Two qubits with YY coupling, and two modes with transverse and anisotropic coupling

With Pauli matrices X, Y, Z and untruncated oscillators a and b, in units of a's quantum,
H = 1.5(Z₁ + Z₂) + 0.5Y₁Y₂ + a†a + 2b†b + (0.6X₁ + 0.3X₂)(a + a†) + [(0.3X₁ − 0.15iY₁)b† + h.c.].
Bound the ground energy E from below, by sums of squares and by constraints on the ground state's moments.

Bounds are rounded outwards (lower ones down, upper ones up). Gaps and percentages come from the printed numbers.

H is real and commutes with Z₁Z₂(−1)^(a†a + b†b). A Ritz state with up to 8 quanta gives E ≤ −3.17876528, which is S ≈ 0.137 below the uncoupled level at −3.0414. Dropping the squares A†A with A = 0.6X₁ + 0.3X₂ + a and 2A†A with A = 0.15X₁ − 0.075iY₁ + b leaves −0.50625 + 1.455Z₁ + 1.5Z₂ − 0.36X₁X₂ + 0.5Y₁Y₂, so E ≥ −3.5839, a gap of 3.0 S.

Any other squares A†A may be dropped too, if what remains acts on the qubits alone. Letting A combine a, a†, b, b† and qubit operators of the same symmetry gives −3.1852, closing 98% of that gap. Further terms in A, the best pair first, with the runners-up in brackets:
Z₁a and Z₁a†: −3.17939, 99.8% closed (in their place, the pair with Z₁Z₂a would reach about −3.17951 and that with Y₁Y₂a −3.18048).

Pruned and rounded, such a certificate is H = R + Σ Qᵢⱼvᵢ†vⱼ, with Q positive semidefinite and given by its lower triangle:
v = (X₁, iY₁, Z₁X₂, iZ₁Y₂, a, a†, b, Z₁a, Z₁a†),
Q = [0.971; −0.774, 0.641; −0.111, 0, 0.762; 0.25, −0.111, −0.75, 0.768; 0.554, −0.48, 0.025, 0.046, 0.403; 0.118, −0.09, −0.025, 0.046, 0.056, 0.02; 0.3, −0.15, 0, 0, 0, 0, 2; 0.243, −0.178, 0.205, −0.118, 0.024, 0.063, 0, 0.539; −0.147, 0.106, 0.095, −0.118, −0.063, −0.024, 0, −0.056, 0.038].
Expanding reproduces H's terms with oscillators, for example:
X₁a: 0.554 + 0.118 − 0.178 + 0.106 = 0.6
X₂a: 0.205 + 0.095 = 0.3
X₁b: 0.3
iY₁b: 0.15
a†a: 0.403 + 0.02 + 0.539 + 0.038 = 1
b†b: 2
iY₁a: −0.243 − 0.147 + 0.48 − 0.09 = 0
iY₂a: 0.118 − 0.118 = 0
Z₁X₂a: 0.025 − 0.025 = 0
iZ₁Y₂a: −0.046 + 0.046 = 0
What remains is R = −3.2, so E ≥ −3.2. This short version closes 95% of the first gap.

Allowing every A that is linear in the oscillators is the same as minimizing ⟨H⟩ over moments of degree 2 with all ⟨A†A⟩ ≥ 0, and gives −3.1787670. An eigenstate also has ⟨[H, O]⟩ = 0.
A ground state has ⟨O†[H, O]⟩ ≥ 0 as well, since O cannot lower its energy. The cases that limit the fourth moments are
O = a²: ⟨1.2X₁a†²a + 0.6X₂a†²a + 2a†²a²⟩ ≤ 0.
O = ab: ⟨0.3(X₁a†b†a + X₂a†b†b) − 0.15iY₁a†b†a + 0.6X₁a†b†b + 3a†b†ab⟩ ≤ 0.
O = b²: ⟨0.6X₁b†²b − 0.3iY₁b†²b + 4b†²b²⟩ ≤ 0.

In the table O runs over the products whose commutator fits the degree, and ⟨Oᵢ†[H, Oⱼ]⟩ is a positive matrix. A row keeps the bound from a subset of its constraints if that came out higher.
constraints | moments | lower bound | gap/S | time
degree 2: squares | 65 | −3.1787670 | 1.3e-5 | 20 ms
and [H, O] | 65 | −3.1787665 | 8.9e-6 | 20 ms
and O†[H, O] | 65 | −3.1787665 | 8.9e-6 | 60 ms
degree 4: squares alone | 291 | −3.1787670 | 1.3e-5 | 0.2 s
and O†[H, O] for O = a², ab, b² | 291 | −3.17876566 | 2.8e-6 | 0.3 s
and [H, O] | 291 | −3.17876535 | 5.1e-7 | 0.3 s
and O†[H, O] | 291 | −3.17876535* | 5.1e-7 | 0.9 s
*Proved, but the solver was too inaccurate to tell whether these constraints give more.
Squares of degree 4 alone gain nothing, as their quartic terms cannot cancel. The solver's residuals are bounded with the ground state's ‖aᵏψ‖ ≤ 0.9ᵏ and ‖bᵏψ‖ ≤ 0.225ᵏ, which follow from taking those powers for O. Maximizing ⟨H⟩ under the last row's constraints gives E ≤ −3.1787650 with no trial state.

With ⟨H⟩ held below the Ritz bound, the sixth row encloses these moments of the equal mixture of ground states:
moment | first row's optimum (uncertified) | proved
⟨Z₁⟩ | −0.925 | [−0.9246, −0.9245]
⟨Z₂⟩ | −0.968 | [−0.9676, −0.9675]
⟨Y₁Y₂⟩ | −0.163 | [−0.1630, −0.1629]
⟨X₁a⟩ | −0.197 | [−0.1973, −0.1972]
⟨X₂a⟩ | −0.113 | [−0.1135, −0.1134]
⟨X₁b⟩ | −0.039 | [−0.0391, −0.0390]
⟨iY₁b⟩ | 0.026 | [0.0259, 0.0260]
⟨a²⟩ | 0.152 | [0.1523, 0.1524]
⟨a†a⟩ | 0.057 | [0.0565, 0.0566]